Barta and Temple with polynomials for a Coulomb-plus-linear potential in a disc

(a) A particle in the unit disc, with ψ = 0 on the boundary, has H = −∇² + V with V = 2r − 2/r (ħ²/2m = 1). E₀ is its lowest energy with angular momentum ℓ = 1. Enclose E₀.
(b) As in (a), with V = 4r − 2/r.
(c) As in (a), with V = 12r − 2/r.

Bounds are rounded outwards (lower ones down, upper ones up), the second level without V is rounded down, and energy variances are rounded up. Gaps and percentages come from the rounded numbers as printed.

(a) Writing ψ = re^(iθ)f(r) makes f a radial function in 4 dimensions, with ∇²f = f″ + 3f′/r and weight r³.

If f > 0 inside, Barta's inequality gives E₀ ≥ inf U, where U = Hf/f.

For f = (1 − r)(1 − r/2) = 1 − 3r/2 + r²/2, Hf = 5/(2r) − 1 + r − 3r² + r³, and
  r(2 − r)(1 − r)(U − 51/5) = 5 − 112r/5 + 163r²/5 − 81r³/5 + 2r⁴ = (r − 1/2)²[(1 − r)(61/5 − 2r) + 19/16] + (361/80)(r − 23/38)² ≥ 0
so E₀ ≥ 51/5 = 10.2.

For f = (1 − r)(1 − r/4 − r²/4) = 1 − 5r/4 + r³/4, Hf = 7/(4r) + 5/2 − 7r/4 − 3r² + r⁴/2, and
  r(4 − r − r²)(U − 43/4) = 7 − 26r + 83r²/4 + 35r³/4 − 2r⁴ = (r − 1/2)²[r(27/4 − 2r) + 28] + 5r/16 ≥ 0
so E₀ ≥ 43/4 = 10.75.

Without V the second level of this sector is j² > 49, with j the second zero of the Bessel function of order 1. As for hydrogen, −(1/10)∇² − 2/r ≥ −(2/3)²/(1/10) = −40/9, which leaves 9/10 of the kinetic energy. As
  V + 2/r = 2r ≥ 0
H's second level is E₁ ≥ 441/10 − 40/9 > 39 = ρ. If E₁ ≥ ρ, then (H − E₀)(H − ρ) ≥ 0, so a state of mean energy η < ρ and variance σ² gives Temple's bounds η − σ²/(ρ − η) ≤ E₀ ≤ η.

For f = 1 − r − r²/2 + r³/2, (H − 12)f = 1/r − 6 + 15r/2 + 3r² − 7r³ + r⁴. Averaging over the normalized measure, ⟨rⁿ⟩ = 4/(n + 4). Then
  ‖f‖² = ⟨1 − 2r + 2r³ − 3r⁴/4 − r⁵/2 + r⁶/4⟩ = 1 − 8/5 + 8/7 − 3/8 − 2/9 + 1/10 = 23/504
  (f, (H − 12)f) = ⟨1/r − 7 + 13r − r² − 67r³/4 + 41r⁴/4 + 4r⁵ − 4r⁶ + r⁷/2⟩ = 4/3 − 7 + 52/5 − 2/3 − 67/7 + 41/8 + 16/9 − 8/5 + 2/11 = −559/27720
  ‖(H − 12)f‖² = ⟨1/r² − 12/r + 51 − 84r + 25r²/4 + 131r³ − 108r⁴ − 27r⁵ + 55r⁶ − 14r⁷ + r⁸⟩ = 2 − 16 + 51 − 336/5 + 25/6 + 524/7 − 54 − 12 + 22 − 56/11 + 1/3 = 51/770
so η = 12 + (−559/27720)/(23/504) = 14621/1265 and σ² = (51/770)/(23/504) − (559/1265)² < 1.26. Thus E₀ ≥ 14621/1265 − 1.26/(39 − 14621/1265) > 11.5121.

So 11.5121 ≤ E₀ ≤ 11.5582, a gap of 0.31% of the kinetic energy (14.8). Numerically (uncertified) E₀ ≈ 11.55407. On the same scale the lower bounds 10.2000, 10.7500 and 11.5121 miss it by 9.1%, 5.4% and 0.28%, and the upper by 0.028%.

(b) For f = (1 − r)(1 − 3r/5) = 1 − 8r/5 + 3r²/5, Hf = 14/(5r) − 8/5 + 14r/5 − 32r²/5 + 12r³/5, and
  r(5 − 3r)(U − 23/2) = 14 − 103r/2 + 109r²/2 − 12r³ = (r − 1/2)²(37/2 − 12r) + 24(r − 5/8)² ≥ 0
so E₀ ≥ 23/2 = 11.5.

As for hydrogen, −(1/10)∇² − 2/r ≥ −(2/3)²/(1/10) = −40/9, which leaves 9/10 of the kinetic energy. As
  V + 2/r = 4r ≥ 0
H's second level is E₁ ≥ 441/10 − 40/9 > 39 = ρ.

For f = 1 − r − r²/2 + r³/2, (H − 13)f = 1/r − 7 + 21r/2 + 3r²/2 − 17r³/2 + 2r⁴. Averaging over the normalized measure, ⟨rⁿ⟩ = 4/(n + 4). Then
  ‖f‖² = ⟨1 − 2r + 2r³ − 3r⁴/4 − r⁵/2 + r⁶/4⟩ = 1 − 8/5 + 8/7 − 3/8 − 2/9 + 1/10 = 23/504
  (f, (H − 13)f) = ⟨1/r − 8 + 17r − 5r² − 75r³/4 + 15r⁴ + 3r⁵ − 21r⁶/4 + r⁷⟩ = 4/3 − 8 + 68/5 − 10/3 − 75/7 + 15/2 + 4/3 − 21/10 + 4/11 = −4/231
  ‖(H − 13)f‖² = ⟨1/r² − 14/r + 70 − 144r + 289r²/4 + 309r³/2 − 817r⁴/4 + 33r⁵/2 + 313r⁶/4 − 34r⁷ + 4r⁸⟩ = 2 − 56/3 + 70 − 576/5 + 289/6 + 618/7 − 817/8 + 22/3 + 313/10 − 136/11 + 4/3 = 589/9240
so η = 13 + (−4/231)/(23/504) = 3193/253 and σ² = (589/9240)/(23/504) − (96/253)² < 1.26. Thus E₀ ≥ 3193/253 − 1.26/(39 − 3193/253) > 12.572.

So 12.572 ≤ E₀ ≤ 12.621, a gap of 0.33% of the kinetic energy (14.9). Numerically (uncertified) E₀ ≈ 12.6156. On the same scale the lower bounds 11.500 and 12.572 miss it by 7.5% and 0.29%, and the upper by 0.036%.

(c) For f = (1 − r)(1 − 3r/5) = 1 − 8r/5 + 3r²/5, Hf = 14/(5r) − 8/5 + 54r/5 − 96r²/5 + 36r³/5, and
  r(5 − 3r)(U − 31/2) = 14 − 143r/2 + 213r²/2 − 36r³ = (r − 5/12)²(141/2 − 36r) + 6(r − 13/24)² ≥ 0
so E₀ ≥ 31/2 = 15.5.

As for hydrogen, −(1/10)∇² − 2/r ≥ −(2/3)²/(1/10) = −40/9, which leaves 9/10 of the kinetic energy. As
  V + 2/r = 12r ≥ 0
H's second level is E₁ ≥ 441/10 − 40/9 > 39 = ρ.

For f = 1 − r − r²/2 + r³/2, (H − 17)f = 1/r − 11 + 45r/2 − 9r²/2 − 29r³/2 + 6r⁴. Averaging over the normalized measure, ⟨rⁿ⟩ = 4/(n + 4). Then
  ‖f‖² = ⟨1 − 2r + 2r³ − 3r⁴/4 − r⁵/2 + r⁶/4⟩ = 1 − 8/5 + 8/7 − 3/8 − 2/9 + 1/10 = 23/504
  (f, (H − 17)f) = ⟨1/r − 12 + 33r − 21r² − 107r³/4 + 34r⁴ − r⁵ − 41r⁶/4 + 3r⁷⟩ = 4/3 − 12 + 132/5 − 14 − 107/7 + 17 − 4/9 − 41/10 + 12/11 = −41/6930
  ‖(H − 17)f‖² = ⟨1/r² − 22/r + 166 − 504r + 2305r²/4 + 257r³/2 − 3057r⁴/4 + 801r⁵/2 + 625r⁶/4 − 174r⁷ + 36r⁸⟩ = 2 − 88/3 + 166 − 2016/5 + 2305/6 + 514/7 − 3057/8 + 178 + 125/2 − 696/11 + 12 = 1517/9240
so η = 17 + (−41/6930)/(23/504) = 21341/1265 and σ² = (1517/9240)/(23/504) − (164/1265)² < 3.59. Thus E₀ ≥ 21341/1265 − 3.59/(39 − 21341/1265) > 16.708.

So 16.708 ≤ E₀ ≤ 16.871, a gap of 1.1% of the kinetic energy (15.1). Numerically (uncertified) E₀ ≈ 16.7924. On the same scale the lower bounds 15.500 and 16.708 miss it by 8.6% and 0.56%, and the upper by 0.52%.